Three bosons in a triple well, in one dimension

Three bosons (ħ = m = 1) move in the continuum on the whole line, in the potential v(x) = −5/cosh²(x + 3) − 5.5/cosh²(x) − 5.5/cosh²(x − 3). They have the softened dipolar repulsion w(r) = 0.5/(r² + 0.5625)^(3/2). E is the lowest level, and E′ the second level.

Bounds, including those on v, orbital energies and Onsager's cost, are rounded outwards (lower ones down, upper ones up). Gaps come from the printed numbers.

Cutting the line at ±7 with Neumann conditions can only lower E, and v ≥ −0.008 outside. With one, two or three particles out there, their repulsion dropped and the rest bounded as below, the energy is at least −8.374 − 0.008 = −8.382, −4.242 − 2 × 0.008 = −4.258 or −3 × 0.008 = −0.024. So a lower bound for |x| < 7 holds on the whole line, up to −8.382.

Inside the cuts, orbitals 1 to 3 have energies of at least −4.242, −4.153, −3.739. Dropping w gives E ≥ −3 × 4.242 = −12.726.

Onsager: w is positive definite, so the three particles with countercharges 0.3, 0.9 and 0.8 at −3, 0 and 3 have energy ≥ 0, self-terms included. In place of their repulsion, v gains 0.3w(|x + 3|) + 0.9w(|x|) + 0.8w(|x − 3|), at a cost of ½(3 + 0.3² + 0.9² + 0.8²)w(0) + 0.99w(3) + 0.24w(6) ≤ 2.708. The new levels inside the cuts give E ≥ −3 × 3.512 − 2.708 = −13.244, worse than dropping w.

A preliminary trial state gives E ≤ −12.09. Bazley's inequality w ≥ P[P(w + c)⁻¹P]⁻¹P − c holds for any projection P and shift c > 0. If P keeps the orbital products with energy under the cutoff −12.09 + 3c, all others stay at or above −12.09, and a finite matrix gives the bound. Projected singly, the pairs in the orbitals (1,1,1), even or odd under exchange, would trade means for harmonic means:
pair | number | ⟨w⟩ | 1/⟨1/(w + 0.3)⟩ − 0.3
(1,1) even | 3 | 0.606 | 0.385
First order is about −12.726 + 3 × 0.606 ≈ −10.908. The cutoff −11.19 keeps ten states and gives −12.108. The best trial state's main configurations in the first eight orbitals have these uncertified weights.
orbitals | energy | in that matrix's lowest state | in the best trial state
(1,2,3) | −4.242 − 4.153 − 3.739 = −12.134 | 0.4935 | 0.6274
(1,1,3) | −2 × 4.242 − 3.739 = −12.223 | 0.1544 | 0.1859
(2,2,3) | −2 × 4.153 − 3.739 = −12.045 | 0.0783 | 0.1021
(1,1,2) | −2 × 4.242 − 4.153 = −12.637 | 0.1727 | 0.0477
(1,1,1) | −3 × 4.242 = −12.726 | 0.0738 | 0.0221
(1,2,2) | −4.242 − 2 × 4.153 = −12.548 | 0.0259 | 0.0123
(2,3,3) | −4.153 − 2 × 3.739 = −11.631 | 0.0011 | 0.0014
all others | – | 0.0003 | 0.0011

Rayleigh–Ritz with walls at ±7 gives upper bounds, and gaps are relative to w's effect, 0.633.
c | cutoff | Neumann states | lower | upper | gap | time
0.3 | −11.19 | 10 | −12.108 | −12.091 | 2.7% | 0.11 s
1 | −9.09 | 28 | −12.0967 | −12.0921 | 0.73% | 0.13 s
2 | −6.09 | 109 | −12.09376 | −12.09303 | 0.12% | 0.15 s
3 | −3.09 | 279 | −12.09340 | −12.09314 | 0.041% | 0.21 s
5 | 2.91 | 875 | −12.093251 | −12.093192 | 0.0093% | 0.76 s
With fewer states, Neumann cuts at ±4 give −12.420 inside and −10.855 outside, and walls there give −11.822. Neumann cuts at ±5 give −12.097 inside and −8.765 outside, and walls there give −12.090. Altogether −12.093251 ≤ E ≤ −12.093192.

The same method encloses the other states.
state | bound without w (inside the cuts) | main orbitals and weight | lower | upper | minus E
second level | −12.637 | (1,1,2), 69% | −11.9110 | −11.9098 | [0.182192, 0.183451]
third level | −12.548 | (1,2,2), 77% | −11.7672 | −11.7658 | [0.325992, 0.327451]

Other repulsions give:
w | E | E′ − E
0.05/(r² + 0.5625)^(3/2) | [−12.59332, −12.59320] | [0.10494, 0.10526]
0.125/(r² + 0.5625)^(3/2) | [−12.47187, −12.47134] | [0.12971, 0.13083]
0.25/(r² + 0.5625)^(3/2) | [−12.2885, −12.2867] | [0.1338, 0.1374]
0.75/(r² + 0.5625)^(3/2) | [−12.06017, −12.06009] | [0.48379, 0.49287]